The best order of 6 unequal inverse-square repellers in a linear harmonic trap

6 classical particles move on the x axis: 3 of kind A (charge q = 2, trap energy x²), 2 of kind B (charge q = 3, trap energy 1.5x²) and 1 of kind C (charge q = 4, trap energy x²). A pair at distance r adds qq′/r². Find the order in the ground state, and enclose its energy E₀.

Bounds, including the cost of other orders, are rounded outwards (lower ones down, upper ones up), and the closest rival's energy down and its slack up. Percentages come from the printed bounds.

Clusters first. Write each trap energy as kx²/2. The k total 14, so Lagrange's identity bounds the trap energy below by Σ_pairs kk′r²/28, and each pair can be minimized alone.
pair | number | energy | best r | minimum
AA | 3 | (1/7)r² + 4/r² | 2.3 | 1.5119
AB | 6 | (3/14)r² + 6/r² | 2.3 | 2.2678
AC | 3 | (1/7)r² + 8/r² | 2.736 | 2.1381
BB | 1 | (9/28)r² + 9/r² | 2.3 | 3.4017
BC | 2 | (3/14)r² + 12/r² | 2.736 | 3.2071
So E₀ ≥ 34.37. The sum of a triple's three such pair energies has the minimum (certified as below) AAA 5.555 (×1), ABA 7.211 (×6), AAC 6.827 (×3), ABB 9.571 (×3), ABC 8.811 (×6), BBC 11.485 (×1). Each pair lies in 4 triples, and dividing the total by 4 gives E₀ ≥ 40.59. The 15 clusters of 4, divided by 6, give 46.07. The 6 clusters of 5, divided by 4, give 50.98.

In a fixed order each pair energy is convex in x′ − x, so it lies above its tangent at trial positions, a constant force 2qq′/r³. The particles then decouple. With G the net force on one from the others, minimizing kx²/2 − Gx gives E ≥ E_trial − Σ (kx − G)²/(2k) for that whole order. Take AABBAC at −3.04, −1.85, −0.68, 0.58, 1.77, 3.27. For each later particle, a row gives the distance, the pair energy and the force on that particle.
A₁ | 1.19, 2.825, 4.747 | 2.36, 1.077, 0.913 | 3.62, 0.458, 0.253 | 4.81, 0.173, 0.072 | 6.31, 0.201, 0.064
A₂ | 1.17, 4.383, 7.492 | 2.43, 1.016, 0.836 | 3.62, 0.305, 0.169 | 5.12, 0.305, 0.119
B₃ | 1.26, 5.669, 8.998 | 2.45, 1, 0.816 | 3.95, 0.769, 0.389
B₄ | 1.19, 4.237, 7.121 | 2.69, 1.658, 1.233
A₅ | 1.5, 3.556, 4.741
particle | G | kx | slack
A₁ | −6.049 | −6.08 | 0.00024
A₂ | −3.869 | −3.7 | 0.0071
B₃ | −1.798 | −2.04 | 0.0098
B₄ | 1.733 | 1.74 | 8.2×10⁻⁶
A₅ | 3.437 | 3.54 | 0.0027
C₆ | 6.546 | 6.54 | 9.0×10⁻⁶
The rows' pair energies sum to 4.734 + 6.009 + 7.438 + 5.895 + 3.556, and the trap adds 27.688. The minimum for AABBAC is therefore in [55.300, 55.320].

trial for AABBAC | lower | upper | gap/E₀
equal spacing 1.3 from −3.25, matched to the equilibrium | 46.8 | 56.1 | 17%
equilibrium rounded to 0.1 | 53.8 | 55.5 | 3.1%
equilibrium rounded to 0.01 | 55.300 | 55.320 | 0.036%
equilibrium rounded to 0.001 | 55.31882 | 55.31893 | 0.00020%
Measured from the final upper bound, the cluster bounds leave 38%, 27%, 17% and 7.8%.

The closest rival, ABBAAC, taken at −2.97, −1.63, −0.34, 0.78, 1.83, 3.31, has the unbalanced forces 0.004, 0.146, −0.145, 0.092, −0.148, 0.061, so it can't go below its energy less its slack, 55.685 − 0.016 = 55.669. Certifying all 30 orders (up to reflection) at their equilibria, in interval arithmetic, took 0.05 s. The table has the lowest 14 and the highest two.
rank | order | spacings | E, at least
1 | AABBAC | 1.19, 1.18, 1.26, 1.19, 1.50 | 55.31892
2 | ABBAAC | 1.34, 1.28, 1.12, 1.05, 1.49 | 55.684
3 | ABABAC | 1.33, 1.15, 1.12, 1.18, 1.50 | 55.708
4 | AAABBC | 1.18, 1.04, 1.12, 1.29, 1.68 | 55.782
5 | AABABC | 1.18, 1.17, 1.12, 1.15, 1.67 | 55.787
6 | ABAABC | 1.33, 1.14, 0.99, 1.14, 1.66 | 56.238
7 | BABAAC | 1.24, 1.14, 1.11, 1.04, 1.48 | 56.57
8 | BAABAC | 1.23, 1.01, 1.11, 1.18, 1.49 | 56.65
9 | BBAAAC | 1.39, 1.12, 0.99, 1.04, 1.48 | 56.91
10 | BAAABC | 1.23, 1.00, 0.98, 1.14, 1.66 | 57.20
11 | AABBCA | 1.18, 1.17, 1.25, 1.43, 1.39 | 58.74
12 | ABBACA | 1.34, 1.28, 1.12, 1.28, 1.39 | 59.04
13 | ABABCA | 1.33, 1.14, 1.12, 1.42, 1.39 | 59.13
14 | ACABAB | 1.38, 1.27, 1.11, 1.14, 1.24 | 59.94
29 | ABCAAB | 1.31, 1.35, 1.19, 1.00, 1.22 | 62.60
30 | BAACAB | 1.22, 0.99, 1.18, 1.20, 1.22 | 63.52
The first equilibrium's energy is at most 55.31893. So 55.31892 ≤ E₀ ≤ 55.31893, and the ground state is AABBAC. Any inequivalent order costs at least 0.36 more, about 0.65% of E₀.